The ground-state spin of spins 1/2 and 5/2 on a 7-site fragment of the kagome lattice

Sites 1, 2, 4, 5, 6, 7 have spin s = 5/2; site 3 has spin s = 1/2. H = Σ J Sᵢ·Sⱼ over 8 bonds:
J = 2 on 4–5, 5–6, 6–7
J = 1 on 1–2, 1–3, 2–3, 3–5, 3–6
Without diagonalizing, which total spin from 1/2 to 31/2 has the least energy E(S)? M is the total Sᶻ.

Bounds are rounded outwards (lower ones down, upper ones up). Differences and the percentage come from the printed bounds.

Lieb–Mattis fails on the loop 1–2–3–1, with its 3 antiferromagnetic bonds. A best collinear state turns 2, 4, 6 down and frustrates 1–3, 3–5, for an energy −48.75 + 2×2.5 = −43.75 and |M| = 1/2.

S(A) sums the spins on the sites A, and a ⊗ b → c gives the sizes of two spins and of their sum. In a coupled state Sᵢ acts as gᵢS(A) (projection theorem), with g = 1 at first. Joining A to B adds the energy K times the product S(A)·S(B), where K = Σ J gᵢgⱼ over the bonds between them:
  Align S(4,6) to 5: g = 1/2.
  Align S(5,7) to 5: g = 1/2.
  S₁ with S₂, 5/2 ⊗ 5/2 → 0: product (0 − 8.75 − 8.75)/2 = −8.75, K = 1, energy −8.75.
  S(4,6) with S(5,7), 5 ⊗ 5 → 0: product (0 − 30 − 30)/2 = −30, K = 3×2×(1/2)×(1/2) = 1.5, energy −45.
So min E ≤ −8.75 − 45 = −53.75, with S = 1/2 carried by S₃. A matrix-product state certifies E(1/2) ≤ −54.393. Any sector with a lower bound above that is out.

Split H − 1.5M into solvable pieces, whose minima add up to a lower bound. M′ is a piece's own M:
  1.5 S₄·S₅ − 1.5M′ is least at 5/2 ⊗ 5/2 → 0: 1.5×(−8.75) − 1.5×0 = −13.125; likewise S₆·S₇
  0.5 S₅·S(4,6) is least at 5/2 ⊗ 5 → 5/2: 0.5×(−15) = −7.5; likewise S₆·S(5,7)
  0.5 S(1,2,3)² − 1.5M′ is least at spin 1/2: 0.5×0.75 − 1.5×(1/2) = −0.375
  0.5 S(3,5,6)² is least at spin 1/2: 0.5×0.75 = 0.375
Bonds in several pieces get their full J: 1.5 + 0.5 = 2 on 4–5; 1 + 2×0.5 = 2 on 5–6 (and bonds equivalent by symmetry). The pieces' fields total 1.5 on every site. Subtract the squares' s(s+1) terms, 18.25. The sum is −2×13.125 − 2×7.5 − 0.375 + 0.375 − 18.25 = −59.5, so at M = S, E(S) ≥ −59.5 + 1.5S. That reaches −54.393 at S ≈ 3.40, and excludes S ≥ 7/2.

A moment bound minimizes ⟨H⟩ requiring only ⟨O†O⟩ ≥ 0 for spin polynomials O of a given degree (at degree 3, scalars and vectors on connected sites), and that S² acts as S(S+1) in the moments used. Optimality adds two facts about a sector's lowest state: ⟨[H, Sᵢ·Sⱼ×Sₖ]⟩ = 0, and ⟨[O, [H, O]]⟩ ≥ 0 for O = Σ c Sᵢ·Sⱼ. Certified bounds on E(S) (costs are for S = 1/2), with a dash where one wasn't run:
S | multiplets | degree 1 (10 moments, <0.1 s) ≥ | degree 2 (85, <0.1 s) ≥ | + optimality (85, 0.1 s) ≥ | + degree 3 (179, 0.2 s) ≥ | trial ≤
1/2 | 426 | −61.626 | −54.495 | −54.469 | −54.394 | −54.393
3/2 | 790 | −60.875 | −53.632 | −53.600 | −53.517 | −53.460
5/2 | 1050 | −59.623 | −52.181 | – | – | –
7/2 | 1184 | −57.859 | −50.198 | – | – | –
The spins not listed are already excluded.

Degree 1 removes none; degree 2 removes S = 3/2 and 5/2. E(1/2) is enclosed to 0.001 (0.0018% of 54.393). So the ground state has S = 1/2, as the collinear state suggests. The lowest level of another spin lies between −53.517 + 54.393 = 0.876 and −53.46 + 54.394 = 0.934 higher.

Uncertified, symmetrized ⟨Sᵢ·Sⱼ⟩ at S = 1/2 in the last relaxation (trial state in brackets), for one bond of each symmetry class: −8.75 (−8.75) on 1–2, −0.002 (0.00) on 1–3, −0.12 (−0.12) on 3–5, −7.95 (−7.95) on 4–5, −6.80 (−6.80) on 5–6.